Kambe's coupling scheme for a Heisenberg magnet on a graph of six sites and ten bonds

Site i has spin sᵢ and spin vector Sᵢ (ħ = 1). Find the lowest eigenvalue E₀, and the fields h at which the magnetization jumps when −hΣᵢ Sᵢᶻ is added, for
  (a) H = 2S₁·S₅ + 2S₁·S₆ + 2S₂·S₅ + 2S₂·S₆ + 4S₃·S₄ + 2S₃·S₅ + 2S₃·S₆ + 2S₄·S₅ + 2S₄·S₆ + S₅·S₆, with all spins 1
  (b) H = 3S₁·S₅ + 3S₁·S₆ + 3S₂·S₅ + 3S₂·S₆ + S₃·S₄ + 3S₃·S₅ + 3S₃·S₆ + 3S₄·S₅ + 3S₄·S₆ + 6S₅·S₆, with all spins 1/2
  (c) H = 3S₁·S₅ + 3S₁·S₆ + 3S₂·S₅ + 3S₂·S₆ − 2S₃·S₄ + 3S₃·S₅ + 3S₃·S₆ + 3S₄·S₅ + 3S₄·S₆ + S₅·S₆, with spin 1/2 on sites 1 and 2; 1 on sites 3, 4, 5 and 6
  (d) H = S₁·S₅ + S₁·S₆ + S₂·S₅ + S₂·S₆ + S₃·S₄ + S₃·S₅ + S₃·S₆ + S₄·S₅ + S₄·S₆ + S₅·S₆, with all spins 1

(a) Let A = S₁ + S₂, B = S₃ + S₄, C = A + B, D = S₅ + S₆, S = C + D. Then
  H = 4S₃·S₄ + S₅·S₆ + 2C·D = 2B² − C² − (1/2)D² + S² − 10.
These squares commute, a group of spin p has the square p(p + 1), and only the triangle rule ties their spins. For each spin of each group, keep the least sum of the terms within it, with the spins of its two parts that reach it:
  For A, spin 0 gives 0; 1 gives 0; 2 gives 0
  For B, spin 0 gives 0; 1 gives 4; 2 gives 12
  For C, spin 0 from (0, 0) gives 0; 1 from (1, 0) gives −2; 2 from (2, 0) gives −6; 3 from (2, 1) gives 4 − 12 = −8; 4 from (2, 2) gives 12 − 20 = −8
  For D, spin 0 gives 0; 1 gives −1; 2 gives −3
  For S, spin 0 from (2, 2) gives −6 − 3 = −9; 1 from (3, 2) gives −8 − 3 + 2 = −9; 2 from (3, 2) gives −8 − 3 + 6 = −5; 3 from (3, 2) gives −8 − 3 + 12 = 1; 4 from (3, 2) gives −8 − 3 + 20 = 9; 5 from (3, 2) gives −8 − 3 + 30 = 19; 6 from (4, 2) gives −8 − 3 + 42 = 31

So E₀ = −9 − 10 = −19, at total spin 0 or 1. Minimizing each square separately would give −33, 74% too low. The slopes of the lower convex hull of the last line are the fields: the magnetization jumps to 2 at h = 4, to 3 at h = 6, to 4 at h = 8, to 5 at h = 10 and to 6 at h = 12.

(b) With the same groups,
  H = S₃·S₄ + 6S₅·S₆ + 3C·D = (1/2)B² − (3/2)C² + (3/2)D² + (3/2)S² − 21/4.
The least partial sums are
  For A, spin 0 gives 0; 1 gives 0
  For B, spin 0 gives 0; 1 gives 1
  For C, spin 0 from (0, 0) gives 0; 1 from (1, 0) gives −3; 2 from (1, 1) gives 1 − 9 = −8
  For D, spin 0 gives 0; 1 gives 3
  For S, spin 0 from (0, 0) gives 0; 1 from (2, 1) gives −8 + 3 + 3 = −2; 2 from (2, 0) gives −8 + 9 = 1; 3 from (2, 1) gives −8 + 3 + 18 = 13

So E₀ = −2 − 21/4 = −29/4, at total spin 1. Minimizing each square separately would give −57/4, 97% too low. The magnetization jumps to 2 at h = 3 and to 3 at h = 12.

(c) With the same groups,
  H = −2S₃·S₄ + S₅·S₆ + 3C·D = −B² − (3/2)C² − D² + (3/2)S² + 2.
The least partial sums are
  For A, spin 0 gives 0; 1 gives 0
  For B, spin 0 gives 0; 1 gives −2; 2 gives −6
  For C, spin 0 from (1, 1) gives −2; 1 from (1, 2) gives −6 − 3 = −9; 2 from (0, 2) gives −6 − 9 = −15; 3 from (1, 2) gives −6 − 18 = −24
  For D, spin 0 gives 0; 1 gives −2; 2 gives −6
  For S, spin 0 from (2, 2) gives −15 − 6 = −21; 1 from (3, 2) gives −24 − 6 + 3 = −27; 2 from (3, 2) gives −24 − 6 + 9 = −21; 3 from (3, 2) gives −24 − 6 + 18 = −12; 4 from (3, 2) gives −24 − 6 + 30 = 0; 5 from (3, 2) gives −24 − 6 + 45 = 15

So E₀ = −27 + 2 = −25, at total spin 1. Minimizing each square separately would give −28, 12% too low. The magnetization jumps to 2 at h = 6, to 3 at h = 9, to 4 at h = 12 and to 5 at h = 15.

(d) With the same groups,
  H = S₃·S₄ + S₅·S₆ + C·D = (1/2)B² − (1/2)C² + (1/2)S² − 4.
The least partial sums are
  For A, spin 0 gives 0; 1 gives 0; 2 gives 0
  For B, spin 0 gives 0; 1 gives 1; 2 gives 3
  For C, spin 0 from (0, 0) gives 0; 1 from (1, 0) gives −1; 2 from (2, 0) gives −3; 3 from (2, 1) gives 1 − 6 = −5; 4 from (2, 2) gives 3 − 10 = −7
  For D, spin 0 gives 0; 1 gives 0; 2 gives 0
  For S, spin 0 from (2, 2) gives −3; 1 from (3, 2) gives −5 + 1 = −4; 2 from (4, 2) gives −7 + 3 = −4; 3 from (4, 1) gives −7 + 6 = −1; 4 from (4, 0) gives −7 + 10 = 3; 5 from (4, 1) gives −7 + 15 = 8; 6 from (4, 2) gives −7 + 21 = 14

So E₀ = −4 − 4 = −8, at total spin 1 or 2. Minimizing each square separately would give −14, 75% too low. The magnetization jumps to 3 at h = 3, to 4 at h = 4, to 5 at h = 5 and to 6 at h = 6.